Seven quantum particles joined as a network of 16 bonds: bounds from springs

Seven distinguishable particles of mass 1 move in the three-dimensional continuum at zero total momentum. They are bonded along 12, 14, 16, 17, 24, 26, 27, 35, 36, 37, 45, 46, 47, 56, 57, 67, and H = Σpᵢ²/2mᵢ + Σ_bonds v(r), with ħ = 1. Bound the ground-state energy E for v = −1/r and v = r⁶.

Bounds are rounded outwards (lower ones down, upper ones up), and the constants in their formulas in the safe direction. Percentages come from the printed numbers.

If the kinetic energy is at least Σap², with each p conjugate to its bond, then E is at least the sum of the lowest levels e(a) of ap² + v. The naive split divides each particle's 1/2m equally among its bonds. Any springs kr²/2 on the bonds give a split that wastes nothing: if their ground state has ⟨r²⟩ = (3/2)D on a bond, then a = kD²/2 and p = Σₗ⟨rₗ·r⟩pₗ/⟨r²⟩ (optimized Hall–Post). In the tables D, a and e are rounded down in turn, and sums count each bond of a row. For k = 1 the normal modes' z = ω² solve (z − 5)(z − 7)²(z³ − 13z² + 53z − 67) = 0, and are 2.52, 4.31, 5, 6.17, 7, 7, so Σω = ΣD ≈ 13.7.
bonds | naive a | D | a
12 | 1/8 + 1/8 = 1/4 | 0.89442 | 0.39999
14, 24 | 1/8 + 1/10 = 9/40 | 0.86300 | 0.37238
16, 17, 26, 27 | 1/8 + 1/12 = 5/24 | 0.84257 | 0.35496
35 | 1/6 + 1/8 = 7/24 | 0.95677 | 0.45770
36, 37 | 1/6 + 1/12 = 1/4 | 0.91060 | 0.41459
45 | 1/10 + 1/8 = 9/40 | 0.88319 | 0.39001
46, 47 | 1/10 + 1/12 = 11/60 | 0.79285 | 0.31430
56, 57 | 1/8 + 1/12 = 5/24 | 0.84068 | 0.35337
67 | 1/12 + 1/12 = 1/6 | 0.75592 | 0.28570

For v = −1/r, scaling gives e(a) = −0.25/a. The best springs obey k ∝ 1/D^(3/2), solved by iteration (0.07 s) and rounded.
bond | naive e | e at k = 1 | tuned k | D | a | e
12 | −1.0000 | −0.6251 | 0.72 | 1.0179 | 0.3730 | −0.6703
14 (×2) | −1.1112 | −0.6714 | 0.78 | 0.9634 | 0.3619 | −0.6908
16 (×4) | −1.2000 | −0.7044 | 0.82 | 0.9343 | 0.3578 | −0.6988
35 | −0.8572 | −0.5463 | 0.56 | 1.2035 | 0.4055 | −0.6166
36 (×2) | −1.0000 | −0.6031 | 0.63 | 1.1130 | 0.3902 | −0.6407
45 | −1.1112 | −0.6411 | 0.73 | 1.0078 | 0.3707 | −0.6744
46 (×2) | −1.3637 | −0.7955 | 0.93 | 0.8599 | 0.3438 | −0.7272
56 (×2) | −1.2000 | −0.7075 | 0.79 | 0.9590 | 0.3632 | −0.6884
67 | −1.5000 | −0.8751 | 1 | 0.8171 | 0.3338 | −0.7490
Summing over bonds gives E ≥ −18.6182 (naive), −11.0602 (k = 1) and −10.9997 (tuned k). Parabolas α + 0.293 kr²/2 that touch v lie above it, so envelope theory gives Σα + (3/2)Σω ≤ −14.6667 + 18.0674 × √0.293, and E ≤ −4.8869. A Gaussian with variances sD has ⟨H⟩ ≤ 4.5169/s − 12.985/√s, so E ≤ −9.3321 at s = 0.484. Write it as exp(−ρ²/4s). Any function of this hyperradius ρ sees at most −1.0038∇² − 52.757/ρ in 18 dimensions, the operator that reproduces those terms, so E ≤ −9.5943.
Thus −10.9997 ≤ E ≤ −9.5943. Relative to the best upper bound, the three splits fall short by 94%, 15% and 15%, and the envelope misses by 49%. Tuning the springs closes 4% of the gap left at k = 1.

For v = r⁶, scaling gives e(a) ≥ 4.33859 a^(3/4). The best springs obey k ∝ D², solved by iteration (0.06 s) and rounded.
bond | naive e | e at k = 1 | tuned k | D | a | e
12 | 1.533 | 2.1821 | 0.93 | 0.94596 | 0.41610 | 2.2477
14 (×2) | 1.417 | 2.0681 | 0.89 | 0.92444 | 0.38029 | 2.1010
16 (×4) | 1.337 | 1.9951 | 0.86 | 0.90946 | 0.35566 | 1.9981
35 | 1.721 | 2.4142 | 1 | 0.98360 | 0.48373 | 2.5165
36 (×2) | 1.533 | 2.2416 | 0.94 | 0.95306 | 0.42691 | 2.2913
45 | 1.417 | 2.1411 | 0.92 | 0.94195 | 0.40814 | 2.2154
46 (×2) | 1.215 | 1.8211 | 0.78 | 0.86958 | 0.29490 | 1.7362
56 (×2) | 1.337 | 1.9884 | 0.84 | 0.90464 | 0.34371 | 1.9475
67 | 1.131 | 1.6954 | 0.72 | 0.83624 | 0.25174 | 1.5419
Summing over bonds gives E ≥ 22.154 (naive), 32.6516 (k = 1) and 32.6659 (tuned k). Parabolas α + 3.61 kr²/2 that touch v lie below it, so envelope theory gives Σα + (3/2)Σω ≥ −12.134 + 19.161 × √3.61, and E ≥ 24.271. A Gaussian with variances sD has ⟨H⟩ ≤ 4.7904/s + 1295.2 s³, so E ≤ 34.087 at s = 0.187. Functions of its hyperradius see at most −1.0646∇² + 0.16354 ρ⁶ in 18 dimensions, so E ≤ 33.676.
Thus 32.6659 ≤ E ≤ 33.676. Relative to the best upper bound, the three splits fall short by 34%, 3.0% and 3.0%, and the envelope misses by 28%. Tuning the springs closes 1% of the gap left at k = 1.